Quantum Max Cut on a graph with 13 vertices and 23 edges

On 13 qubits, hᵢⱼ = (1 − SWAPᵢⱼ)/2 projects on a singlet. Bound the top eigenvalue λ of Σ hᵢⱼ over the 23 edges 1–2, 1–5, 1–12, 2–3, 2–4, 2–10, 3–4, 3–8, 4–5, 4–6, 5–6, 5–12, 6–7, 7–8, 7–9, 7–13, 8–9, 9–10, 9–11, 10–11, 11–12, 11–13, 12–13.

Bounds are rounded outwards (lower ones down, upper ones up). Percentages come from the printed bounds, and the share of λ that the matching achieves is rounded down.

Any state's score bounds λ from below. A maximum cut, {1,4,6,8,9,10,12,13} | {2,3,5,7,11}, misses 1–12, 2–3, 4–6, 8–9, 9–10, 12–13, and scores 17/2 as a product state. Singlets on the matching 1–12, 2–10, 3–8, 4–6, 7–13, 9–11 leave 1/4 on the other edges, and score 6 + 17/4 = 10.25.

From above, a star of d edges has Σh ≤ (d+1)/2, so the positive parts of 2⟨h⟩ − 1 form a fractional matching. Its dual, yᵢ + yⱼ ≥ 1 with y = 1/2 on every vertex, gives λ ≤ (23 + 6.5)/2 = 14.75.

Squares of Hermitian operators are nonnegative, and expand by h² = h and {hᵢⱼ, hᵢₖ} = (hᵢⱼ + hᵢₖ − hⱼₖ)/2. Images are under (1 13)(2 7)(3 8)(4 9)(5 11)(6 10).
  (10 − 6(h₁,₂ + h₂,₁₀) − h₂,₃ − 2h₂,₄)² = 100 − 57(h₁,₂ + h₂,₁₀) − 12h₂,₃ − 23h₂,₄ − 3(h₁,₃ + h₃,₁₀) − 6(h₁,₄ + h₄,₁₀) − 18h₁,₁₀ − h₃,₄, weight 4, 2 images
  (3 − h₂,₃ − 2(h₃,₄ + h₃,₈))² = 9 − 3h₂,₃ − 5(h₃,₄ + h₃,₈) − (h₂,₄ + h₂,₈) − 2h₄,₈, weight 22, 2 images
  (3 − 2(h₁,₅ + h₁,₁₂ + h₅,₁₂))² = 9 − 6(h₁,₅ + h₁,₁₂ + h₅,₁₂), weight 38, 2 images
  (3 − 2(h₂,₃ + h₂,₄ + h₃,₄))² = 9 − 6(h₂,₃ + h₂,₄ + h₃,₄), weight 19, 2 images
  (3 − 2(h₄,₅ + h₄,₆ + h₅,₆))² = 9 − 6(h₄,₅ + h₄,₆ + h₅,₆), weight 38, 2 images
The weighted sum is ≥ 0, with constant 2×4×100 + 2×22×9 + 2×38×9 + 2×19×9 + 2×38×9 = 2906. Dropping non-edges, each coefficient of −h should reach 228:
  1–2, 7–13: 4×57 = 228
  1–5, 11–13: 38×6 = 228
  1–12, 12–13: 38×6 = 228
  2–3, 7–8: 4×12 + 22×3 + 19×6 = 228
  2–4, 7–9: 4×23 + 22×1 + 19×6 = 228
  2–10, 6–7: 4×57 = 228
  3–4, 8–9: 4×1 + 22×5 + 19×6 = 228
  3–8: 2×22×5 = 220, short by 8
  4–5, 9–11: 38×6 = 228
  4–6, 9–10: 38×6 = 228
  5–6, 10–11: 38×6 = 228
  5–12, 11–12: 38×6 = 228
Since h ≤ 1, λ ≤ (2906 + 8)/228 < 12.7808.

Diagonalization certifies 11.7152 ≤ λ ≤ 11.7153. Measured from the lower end, the stars are 26% off and these squares 9.1%. At level k of a hierarchy, a semidefinite program finds the best sum of squares of degree-k polynomials in Paulis or swaps:
  Pauli level 1 (42 moments): λ ≤ 15.6932, 34% off
  swap level 1 (1137 moments, 0.6 s): λ ≤ 12.3282, 5.2% off
  Pauli level 2 (1137 moments, 1 s): λ ≤ 12.0727, 3.1% off

Uncertified ⟨h⟩ at swap level 1 (in brackets, the top eigenstate), for one edge of each symmetry class: 0.68 (0.73) on 1–2, 0.49 (0.52) on 1–5, 0.49 (0.23) on 1–12, 0.34 (0.28) on 2–3, 0.45 (0.48) on 2–4, 0.68 (0.64) on 2–10, 0.64 (0.55) on 3–4, 0.75 (0.80) on 3–8, 0.50 (0.45) on 4–5, 0.47 (0.51) on 4–6, 0.53 (0.40) on 5–6, 0.51 (0.66) on 5–12. The relaxation puts 24.231 on the 78 pairs within {1…13}, where a total spin ≥ 1/2 allows (13 − 1)(13 + 3)/8 = 24. That constraint alone gives 12.3128, closing 3% of the gap.

By the printed squares alone, the matching achieves 10.25/12.7808 ≥ 80.1% of λ.